Temple and Schur bounds for Mn₂Cu₂ as an open chain of 4

Sites 1, 4 are Mn²⁺ (s = 5/2); sites 2, 3 are Cu²⁺ (s = 1/2). H = Σ J Sᵢ·Sⱼ over 3 bonds (model values, cm⁻¹):
J = 30 on 2–3
J = 11 on 1–2, 3–4
Bound E(S), the lowest energy of total spin S, and find the ground state's spin.

Bounds are rounded outwards (lower ones down, upper ones up), and the squared elements w and the terms of Schur's sum are rounded up. Errors and differences come from the printed numbers.

With S(…) summing spins, H is H₀ = 11 S₁·S₂ + 11 S₃·S₄ plus V = 30 S₂·S₃. If S(1,2) and S(3,4) have spins a and b, H₀ has Kambe's levels ε = 5.5 a(a+1) + 5.5 b(b+1) − 104.5. Also 30 S₂·S₃ ≥ −30×(1/2)×(1/2 + 1) = −22.5.

By Weyl, a sector's nth level is at least its nth ε − 22.5; ρ is this bound for n = 2. Its first Kambe state has ⟨H⟩ = η ≥ E, where each bond of V adds J × projection factors × the dot product of the groups it joins. V's squared elements w to other states follow from 6j symbols, and only nonzero ones are listed. Temple gives E ≥ η − Σw/(ρ − η) if η < ρ. The Schur complement gives E ≥ L if L < ρ and Σ w/(ε − 22.5 − L) ≤ η − L.

S = 1, 4 multiplets: (a, b) = (2, 2) at ε = −38.5, (2, 3) at −5.5, (3, 2) at −5.5, (3, 3) at 27.5.
  η = −38.5 + 30×(−1/6)×(−1/6)×(−5) = −128/3, between −42.667 and −42.666, and ρ = −28.
  To (2, 3) at −5.5: w = 30²×7/648 < 9.723
  To (3, 2) at −5.5: w = 30²×7/648 < 9.723
  To (3, 3) at 27.5: w = 30²×35/162 < 194.5
  Temple: E ≥ −42.667 − 213.946/14.666 ≥ −57.26.
  Schur: L = −47.39 works, as 9.723/19.39 + 9.723/19.39 + 194.5/52.39 ≤ 0.502 + 0.502 + 3.713 = 4.717 ≤ 4.723.

S = 0, 2 multiplets: (a, b) = (2, 2) at ε = −38.5, (3, 3) at 27.5.
  η = −38.5 + 30×(−1/6)×(−1/6)×(−6) = −43.5, and ρ = 5.
  To (3, 3) at 27.5: w = 30²×35/144 = 218.75
  Temple: E ≥ −43.5 − 218.75/48.5 ≥ −48.02.
  Schur: L = −47.66 works, as 218.75/52.66 ≤ 4.155 ≤ 4.16.

S = 2, 4 multiplets: (a, b) = (2, 2) at ε = −38.5, (2, 3) at −5.5, (3, 2) at −5.5, (3, 3) at 27.5.
  η = −38.5 + 30×(−1/6)×(−1/6)×(−3) = −41, and ρ = −28.
  To (2, 3) at −5.5: w = 30²×1/36 = 25
  To (3, 2) at −5.5: w = 30²×1/36 = 25
  To (3, 3) at 27.5: w = 30²×1/6 = 150
  Temple: E ≥ −41 − 200/13 ≥ −56.39.
  Schur: L = −46.6 works, as 25/18.6 + 25/18.6 + 150/51.6 ≤ 1.345 + 1.345 + 2.907 = 5.597 ≤ 5.6.

S = 3, 4 multiplets: (a, b) = (2, 2) at ε = −38.5, (2, 3) at −5.5, (3, 2) at −5.5, (3, 3) at 27.5.
  η = −38.5 + 0 = −38.5, and ρ = −28.
  To (2, 3) at −5.5: w = 30²×1/24 = 37.5
  To (3, 2) at −5.5: w = 30²×1/24 = 37.5
  To (3, 3) at 27.5: w = 30²×5/48 = 93.75
  Temple: E ≥ −38.5 − 168.75/10.5 ≥ −54.58.
  Schur: L = −44.84 works, as 37.5/16.84 + 37.5/16.84 + 93.75/49.84 ≤ 2.227 + 2.227 + 1.882 = 6.336 ≤ 6.34.

Diagonalization certifies −46.339 ≤ E(1) ≤ −46.338. Errors from that upper end, relative to η − E ≈ −42.666 + 46.338 = 3.672, with Schur and Ritz keeping the lowest Kambe states exactly:
  Weyl: ≥ −61 (399%)
  Temple: ≥ −57.26 (297%)
  1 state: ≥ −47.39 (29%), ≤ −42.666 (100%)
  3 states: ≥ −47.12 (21%), ≤ −43.11 (88%)
With the true second level, about 0.14, in place of ρ, Temple's formula would give −42.666 − 213.946/42.806 ≈ −47.66, an error of 36%.

For other spins Weyl gives E(4) ≥ −61 from (2, 2), E(5) ≥ −28 from (2, 3), E(6) ≥ 5 from (3, 3). Schur improves that to E(4) ≥ −41.24. That leaves S = 0, 1 and 2 open. With every sector diagonalized, E(0) ≤ −46.896 and any other spin has E ≥ −46.339, so 0 is lowest, by at least 0.557 cm⁻¹.